Is there a complete gap above band 1 of a hexagonal lattice with space group P6̄m2?

An atom in the infinite continuum has H = −∇² + V with

V = 0.4 cos z − 0.3 [sin x − sin y − sin(x − y)] cos z.

The coordinates are the phases bᵢ·r of the cell's reciprocal basis, so ∇² = ∂x² + ∂x∂y + ∂y² + 0.25∂z², with energies in units of ħ²b₁²/2m. Reciprocal vectors G = (h, j, l) have integer entries, and |G|² = h² + hj + j² + 0.25l². Bound Δ = min E₂(k) − max E₁(k), over the whole Brillouin zone of the primitive cell.

Bounds are rounded outwards (lower ones down, upper ones up), and squared distances are rounded up. Percentages and bounds on Δ come from the printed numbers, unless marked “before rounding” or “by slope”.

Term by term V ≥ −(0.4×1 + 0.3×3) = −1.3, and subdividing the cell proves V ≥ v = −1.18. Treated as separate oscillators (uncertified), the wells give Δ ≈ 0.63.

well at (in units of π) | per primitive cell | V | curvatures κ | quanta √(2κ) | lowest level
(4/3, 2/3, 1) | 1 | −1.18 | 0.295, 0.390, 0.390 | 0.768, 0.883, 0.883 | 0.09
(2/3, 4/3, 0) | 1 | −0.38 | 0.0949, 0.390, 0.390 | 0.436, 0.883, 0.883 | 0.72

Symmetry and time reversal leave 1/24 of the zone, a polyhedron with corners Γ = (0, 0, 0), A = (0, 0, 1/2), M = (1/2, 0, 0), L = (1/2, 0, 1/2), K = (1/3, 1/3, 0) and H = (1/3, 1/3, 1/2), where |k|² ≤ 19/48. Plane waves up to a cutoff give upper bounds. On the rest H(k) ≥ d(G) = (|G| − |k|max)² − 1.18. If every d exceeds 0.4, subtracting Σ V|G⟩⟨G|V/(d − 0.4) over them (Schur) gives a lower matrix, whose levels below 0.4 are lower bounds at every k. Where a coarse search puts the edges, the two matrices give:

G² up to | waves | least d | E₁ at H | E₂ at M
2 | 35 | (√2.25 − 0.629)² − 1.18 ≈ −0.4 | ≤ −0.081, no lower bound | ≤ 0.109, no lower bound
3.25 | 67 | (√4 − 0.629)² − 1.18 ≈ 0.7 | [−0.164, −0.098] | [0.077, 0.103]
5.25 | 135 | (√6.25 − 0.629)² − 1.18 ≈ 2.3 | [−0.10771, −0.10711] | [0.09768, 0.09785]
9.25 | 301 | (√10 − 0.629)² − 1.18 ≈ 5.2 | [−0.107434, −0.107429] | [0.097755, 0.097758]

With 301 waves, the symmetry points and corners show that Δ ≤ 0.098 + 0.108 = 0.206:

k | levels for V = 0 | E₁ | E₂
Γ | 0, 1/4 (×2) | [−0.276, −0.275] | [0.173, 0.174]
A | 1/16 (×2) | [−0.274, −0.273] | [0.125, 0.126]
M | 1/4 (×2) | [−0.135, −0.134] | [0.097, 0.098]
L | 5/16 (×4) | [−0.135, −0.134] | [0.103, 0.104]
K | 1/3 (×3) | [−0.108, −0.107] | [0.124, 0.125]
H | 19/48 (×6) | [−0.108, −0.107] | [0.127, 0.128]

In between, use that H(k) − |k|² is affine in k. Cut the domain into eight cells and freeze the lowest state of each centre. Its energy is at least E₁ and convex in k, so the corners prove E₁ ≤ −0.040:

corners (worst 6 cells) | top Ritz value there
(1/6, 1/6, 0), M, K, (1/6, 1/6, 1/4) | −0.191, −0.092, −0.040, −0.183
(1/6, 1/6, 1/4), (1/6, 1/6, 1/2), L, H | −0.182, −0.190, −0.091, −0.040
Γ, A, L, (1/6, 1/6, 1/4) | −0.243, −0.257, −0.042, −0.202
(1/6, 1/6, 1/4), M, K, H | −0.146, −0.095, −0.068, −0.051
(1/6, 1/6, 1/4), M, L, H | −0.151, −0.093, −0.108, −0.051
Γ, M, L, (1/6, 1/6, 1/4) | −0.230, −0.070, −0.053, −0.201

For E₂, cut the domain afresh, and in each cell add to the lower matrix a large multiple of the projector on the centre's lowest state. That has rank one, so the least eigenvalue μ is still at most E₂. For any point c, μ − |k − c|² is concave in k, so its least value at the corners bounds the whole cell. With rounded entries this gives E₂ ≥ 0.008:

corners (worst 6 cells) | μ there | c | squared distance to c | least difference
(1/6, 1/6, 1/4), A, L, (1/6, 1/6, 1/2) | 0.216, 0.124, 0.037, 0.205 | (0.34, 0, 0.5) | 0.045, 0.116, 0.026, 0.029 | 0.008
Γ, M, K, H | 0.170, 0.064, 0.083, 0.084 | (0.28, 0.14, 0.22) | 0.150, 0.050, 0.063, 0.071 | 0.013
Γ, M, L, (1/6, 1/6, 1/4) | 0.166, 0.045, 0.049, 0.222 | (0.37, 0, 0.23) | 0.151, 0.031, 0.036, 0.036 | 0.013
(1/4, 0, 1/4), (1/4, 0, 1/2), L, (1/6, 1/6, 1/4) | 0.200, 0.182, 0.050, 0.219 | L | 0.079, 0.063, 0, 0.099 | 0.050
(1/6, 1/6, 1/4), (1/6, 1/6, 1/2), L, H | 0.210, 0.205, 0.069, 0.086 | (0.43, 0.13, 0.5) | 0.077, 0.062, 0.013, 0.032 | 0.054
(1/6, 1/6, 1/4), M, L, H | 0.211, 0.085, 0.090, 0.098 | (0.42, 0.15, 0.23) | 0.061, 0.031, 0.036, 0.044 | 0.054

Conversely, E₁ ≥ −0.107434 at H and E₂ ≤ 0.097758 at M, so Δ ≤ 0.205192. The slack is the distance to that, as a share of its size. Now bisect the worst cell repeatedly, each half keeping its parent's bound if that is better. Here the corner values and distances aren't rounded. For comparison, the last column uses only that √(E + 1.18) has slope at most 1 in k, with at least as many cells.

cells | max E₁ ≤ | min E₂ ≥ | Δ ≥ | slack | time | Δ ≥, by slope
3 + 3 | 0.016 | −0.012 | −0.028 | 114% | 0.8 s | −1.447
8 + 8 | −0.040 | 0.011 | 0.051 | 75% | 2.6 s | −1.010
40 + 40 | −0.072 | 0.072 | 0.144 | 30% | 14 s | −0.452
200 + 200 | −0.1045 | 0.0968 | 0.2013 | 1.9% | 63 s | −0.118
800 + 800 | −0.107404 | 0.097755 | 0.205159 | 0.016% | 270 s | 0.033

So 0.205159 ≤ Δ ≤ 0.205192, and the gap is complete. Before rounding, the cutoff's uncertainty in the two levels behind the upper bound makes up 19% of this interval. Discarding the cells whose bounds rule them out puts the maximum within 0.23 of H and the minimum within 0.012 of M, up to symmetry, so the gap is indirect. The oscillator estimate is about 3.1 times the gap.

The same proof at other depths gives:

V scaled by | max E₁ | min E₂ | Δ
0.25 | [0.299, 0.301] | [0.103, 0.104] | [−0.198, −0.195]
0.5 | [0.179, 0.182] | [0.128, 0.129] | [−0.054, −0.050]
0.75 | [0.042, 0.046] | [0.135, 0.136] | [0.089, 0.094]
1 | [−0.107434, −0.107404] | [0.097755, 0.097758] | [0.205159, 0.205192]

The gap opens between 0.5 and 0.75 times this depth.